Weighted clusters for the spin-1/2 XXZ model on the triangle-decorated square-octagon lattice, J = (−1, −1, −1, −1), Δ = −1.5

Spins 1/2 sit on the infinite square-octagon lattice with an extra site joined to both ends of every bond. Its 2D cell has ten sites (A1 to A4, B1 to B4, C1, C2), and A4(0,−1) is A4 shifted by (0,−1) cells. Each cell's 18 bonds form four symmetry classes:
class 1, J₁ = −1: A1–A2, A1–A3, A2–A4, A3–A4 (original bonds, making squares)
class 2, J₂ = −1: A1–B1, A1–B4, A2–B1, A2–B3, A3–B2, A3–B4, A4–B2, A4–B3 (making octagons)
class 3, J₃ = −1: A1–A4(0,−1), A2–A3(−1,0) (original bonds, making dimers)
class 4, J₄ = −1: A1–C1, A2–C2, A3–C2(1,0), A4–C1(0,1) (making three-site paths)
H = Σ J (SˣᵢSˣⱼ + SʸᵢSʸⱼ + Δ SᶻᵢSᶻⱼ) counts each bond once, with Δ = −1.5 and ħ = 1. Bound the ground-state energy per site, e.

Bounds are rounded outwards (lower ones down, upper ones up). Gaps and percentages come from the printed numbers.

Let t₁, t₂, t₃, t₄ be the means of ⟨SˣSˣ + SʸSʸ⟩ over each class and z₁, z₂, z₃, z₄ those of ⟨SᶻSᶻ⟩ over each class. Then e = −0.4 t₁ − 0.8 t₂ − 0.2 t₃ − 0.4 t₄ + 0.6 z₁ + 1.2 z₂ + 0.3 z₃ + 0.6 z₄. One bond splits by its total Sᶻ, with levels −0.875, 0.125, 0.375. Term by term, e ≥ −(9/5) × 0.875 = −1.5750.

Any state bounds e from above. These repeat a unit along the given cell vectors, perhaps with commuting or disjoint gates on top, so that interval arithmetic can evaluate them on the infinite lattice.
optimized unit | repeated by | e ≤
ten unentangled spins | (1,0) (0,1) | −0.45 + 10⁻⁶
ten spins with 18 commuting gates exp(−iθSᶻSᶻ), one a bond, in local axes | (1,0) (0,1) | −0.6129
one 10-site cluster | (1,0) (0,1) | −0.5917
two 10-site clusters joined by four 4-site gates | (1,0) (0,2) | −0.6221

For Anderson's cluster bound, spread one cell's total couplings, −4 for t₁, −8 for t₂, −2 for t₃, −4 for t₄, 6 for z₁, 12 for z₂, 3 for z₃ and 6 for z₄, over the matching terms in a cluster, to make an operator W. Averaged over its symmetry copies, ⟨W⟩ = 10e in the ground state, so e ≥ λ/10 for its lowest eigenvalue λ. The weights can be tuned, and other terms added with weights that cancel over equivalent places, since neither changes that average. These are five of 38 clusters tried with tuned weights, each the best trade-off of bound and simplicity in its size range, except IV, picked as a weaker contrast:
I, A1 with its six neighbours: A1, A4(0,−1), C1, A2, A3, B1, B4
II, A1 with its six neighbours and two further sites: A1, A4(0,−1), C1, A2, A3, B1, B4, B2(0,−1), B3(0,−1)
III, B1 with its two neighbours and nine further sites: B1, A1, A2, A3, A4, B2, B3, B4, C1, C2, A3(−1,0), A4(0,−1)
IV, a class-1 square with eight of its twelve neighbours: A1, A2, A4, A3, C2, B1, B3, A3(−1,0), B2, B4, C2(1,0), A2(1,0)
V, A1 with its six neighbours and seven further sites: A1, A4(0,−1), C1, A2, A3, A4, B1, B4, B2, B3, C2, C2(1,0), A2(1,0), A3(−1,0)

The table has certified lower bounds on e, with the number of free weights in brackets. The gap is from a row's best bound to the best trial state's energy, relative to that energy's magnitude, 0.6221.
cluster | sites | bonds by class | equal weights | tuned weights | added pair terms | added four-site terms | gap | seconds
I | 7 | 2+4+1+2 | −0.7504 | −0.6604 (4) | none free | none free | 6.2% | 0.3
II | 9 | 2+6+1+2 | −0.7203 | −0.6556 (6) | −0.6523 (12) | not run | 4.9% | 0.5
III | 12 | 4+8+2+4 | −0.7050 | −0.6449 (12) | −0.6413 (34) | not run | 3.1% | 8
IV | 12 | 4+8+2+4 | −0.7051 | −0.6555 (4) | −0.6451 (10) | not run | 3.7% | 3
V | 14 | 4+8+3+6 | −0.6963 | −0.6407 (16) | −0.6378 (58) | not run | 2.5% | 49
On V, tuned weights close 75% of the gap from −0.6963 and added pair terms 3.9%.

Number the sites of II from 1 to 9. Each row's terms share its weight evenly.
for | terms | equal weight | mean in a ground state of that W | tuned weight
t₁ | 1–4, 1–5 | −4 | 0.249 | −4
t₂ | 1–6, 1–7 | −8/3 | 0.217 | −8
t₂ | 2–8, 2–9 | −8/3 | 0.273 | −1.8
t₂ | 4–6, 5–7 | −8/3 | 0.416 | 1.8
t₃ | 1–2 | −2 | 0.202 | −2
t₄ | 1–3 | −2 | 0.316 | −3.8
t₄ | 2–3 | −2 | 0.285 | −0.2
z₁ | 1–4, 1–5 | 6 | −0.059 | 6
z₂ | 1–6, 1–7 | 4 | −0.007 | 7.6
z₂ | 2–8, 2–9 | 4 | −0.123 | 0.1
z₂ | 4–6, 5–7 | 4 | −0.169 | 4.3
z₃ | 1–2 | 3 | −0.028 | 3
z₄ | 1–3 | 3 | −0.088 | 4
z₄ | 2–3 | 3 | −0.094 | 2
Equal weights let z₂ be −0.169 on 4–6 but −0.007 on the equivalent 1–6. Tuning gives these two terms the weights 2.2 and 3.8, and both means become −0.074 in a mixture of the tuned W's lowest states. For total Sᶻ = 1/2, 3/2, 5/2, 7/2, 9/2, W's lowest levels are −6.5558, −6.3954, −5.9498, −5.1396, 6.7500. With these rounded weights, interval Cholesky factorization proves W ≥ −6.5558, so e ≥ −0.6556.

That optimum still tells apart operators that the lattice makes equivalent. Added terms equalize the set below, the best of up to four tried, using one of the six further free weights.
added terms | mean beforehand | weight
SˣSˣ + SʸSʸ on 1–8, 1–9 | 0.180 | −1.3
SˣSˣ + SʸSʸ on 2–6, 2–7 | 0.220 | 1.3
The 14 earlier weights are now −4, −9.4, −0.4, 1.8, −2, −3.8, −0.2, 6, 7.4, 0.2, 4.4, 3, 4.6, 1.4. With this rounding, W ≥ −6.5262, so e ≥ −0.6527, a gain of 0.0029. The table's −0.6523 comes from a separate certificate, with all twelve free weights tuned to seven decimals.

The best lower bound is the table's entry for V with added pair terms, whose certificate isn't printed. So −0.6378 ≤ e ≤ −0.6221, which is 0.1721 to 0.1878 below the unentangled state's −0.45. Diagonalizing 10 sites with periods (1,0) (0,1) gives an uncertified −0.6441, which the lower bound rules out for the infinite lattice.
uncertified mean | optimum of cluster V | best trial state | difference × coefficient in e
t₁ | 0.2111 | 0.2106 | 0.0002
t₂ | 0.2882 | 0.2839 | 0.0034
t₃ | 0.2297 | 0.2007 | 0.0058
t₄ | 0.2971 | 0.2802 | 0.0068
z₁ | −0.0309 | −0.0293 | 0.0010
z₂ | −0.0714 | −0.0736 | −0.0026
z₃ | −0.0265 | −0.0295 | −0.0009
z₄ | −0.0765 | −0.0731 | 0.0020
The last column adds up to 0.0157, which is cluster V's gap.

Retuning cluster III, without added terms, at other values of Δ gives these bounds, beside some of its uncertified means:
Δ | e ≥ | z₁ | z₂ | z₃ | z₄
−3 | −0.8189 | −0.04 | −0.09 | −0.02 | −0.10
−2.5 | −0.7575 | −0.04 | −0.08 | −0.03 | −0.09
−2 | −0.6993 | −0.03 | −0.08 | −0.03 | −0.08
−1 | −0.5948 | −0.03 | −0.07 | −0.03 | −0.07
−0.5 | −0.5495 | −0.03 | −0.06 | −0.02 | −0.06
0.5 | −0.4758 | −0.02 | −0.04 | −0.02 | −0.04
Used as a trial state at another Δ, the original ground state has energy e + (−0.4 z₁ − 0.8 z₂ − 0.2 z₃ − 0.4 z₄)(Δ + 1.5), which can't be below that row's bound. Since e ≤ −0.6221, Δ = 0.5 gives 0.4 z₁ + 0.8 z₂ + 0.2 z₃ + 0.4 z₄ ≤ (−0.4758 + 0.6221)/(−2) ≤ −0.073 and Δ = −3 gives 0.4 z₁ + 0.8 z₂ + 0.2 z₃ + 0.4 z₄ ≥ (−0.8189 + 0.6221)/1.5 ≥ −0.132.